Shooting with a truncated series for a quartic-plus-sextic potential on the line

(a) A particle on the line has H = −d²/dx² + V with V = x⁶ + 9x⁴ (ħ²/2m = 1). E₀ is its lowest energy among odd states. Enclose E₀ with a few terms of a Taylor series.
(b) As in (a), with V = 2x⁶ + 9x⁴.

(a) Writing ψ = xf(|x|) makes f a radial function in 3 dimensions, with ∇²f = f″ + 2f′/x and weight x². Below, x stands for |x|.

Solve (H − E)Pφ = 0 by a series P = Σcₙxⁿ with c₀ = 1, and cut it off, leaving (H − E)Pφ = Rφ. If P > 0 and R ≥ 0, Barta's inequality gives E₀ ≥ E. If R ≤ 0 up to a first zero of P, then Pφ cut off there is a trial state, and E₀ ≤ E.

With E = 15/2 and φ = e^(−x²), n(n + 1)cₙ = (4n − 19/2)cₙ₋₂ − 4cₙ₋₄ + 9cₙ₋₆ + cₙ₋₈. So c₂ = (−3/2)/6 = −1/4, c₄ = (−13/8 − 4)/20 = −9/32 and c₆ = (−261/64 + 1 + 9)/42 = 379/2688. Stopping there,
  P = 379x⁶/2688 − 9x⁴/32 − x²/4 + 1 = (x² − 2)²(379x²/2688 + 1/4) + 11x⁴/336 + 125x²/672 > 0
  R = 379x¹²/2688 + 885x¹⁰/896 − 281x⁸/84 + 5461x⁶/1792 = x⁶(x² − 3/2)²(379x²/2688 + 9/7) + x¹⁰/8 + 299x⁸/1536 + 277x⁶/1792 ≥ 0
so E₀ ≥ 15/2 = 7.5.

With E = 17/2 and φ = e^(−7x²/4), n(n + 1)cₙ = (7n − 12)cₙ₋₂ − (49/4)cₙ₋₄ + 9cₙ₋₆ + cₙ₋₈. So c₂ = 2/6 = 1/3 and c₄ = (16/3 − 49/4)/20 = −83/240. Stopping there,
  P(2) = 1 + 4/3 − 83/15 < 0
  −R = 83x¹⁰/240 + 667x⁸/240 − 7907x⁶/960 + 131x⁴/24 = (83/240)x⁶(x² − 1)² + (833/240)x⁴(x² − 1177/952)² + 13317x⁴/87040 ≥ 0 up to x = 2
so E₀ ≤ 17/2 = 8.5.

So 7.50 ≤ E₀ ≤ 8.50, a gap of 12% of the height above the bottom of the well. Numerically (uncertified) E₀ ≈ 8.147. On the same scale the lower bound misses it by 7.9%, and the upper by 4.3%.

(b) With E = 8 and φ = e^(−x²), n(n + 1)cₙ = (4n − 10)cₙ₋₂ − 4cₙ₋₄ + 9cₙ₋₆ + 2cₙ₋₈. So c₂ = (−2)/6 = −1/3, c₄ = (−2 − 4)/20 = −3/10 and c₆ = (−21/5 + 4/3 + 9)/42 = 46/315. Stopping there,
  P = 46x⁶/315 − 3x⁴/10 − x²/3 + 1 = (x² − 2)²(46x²/315 + 1/4) + 43x⁴/1260 + 26x²/315 > 0
  R = 92x¹²/315 + 5x¹⁰/7 − 2489x⁸/630 + 215x⁶/63 = (92/315)x⁸(x² − 3/2)² + (167/105)x⁶(x² − 2903/2004)² + 27113x⁶/360720 ≥ 0
so E₀ ≥ 8.

With E = 17/2 and φ = e^(−9x²/4), n(n + 1)cₙ = (9n − 13)cₙ₋₂ − (81/4)cₙ₋₄ + 9cₙ₋₆ + 2cₙ₋₈. So c₂ = 5/6, c₄ = (115/6 − 81/4)/20 = −13/240 and c₆ = (−533/240 − 135/8 + 9)/42 = −2423/10080. Stopping there,
  P(2) = 1 + 10/3 − 13/15 − 4846/315 < 0
  −R = 2423x¹²/5040 + 7633x¹⁰/3360 − 81269x⁸/13440 + 72281x⁶/20160 = x⁶(x² − 1)²(2423x²/5040 + 32591/10080) + x⁶(7099/20160 − 821x²/13440) ≥ 0 up to x = 2
so E₀ ≤ 17/2 = 8.5.

So 8.00 ≤ E₀ ≤ 8.50, a gap of 6.0% of the height above the bottom of the well. Numerically (uncertified) E₀ ≈ 8.362. On the same scale the lower bound misses it by 4.3%, and the upper by 1.7%.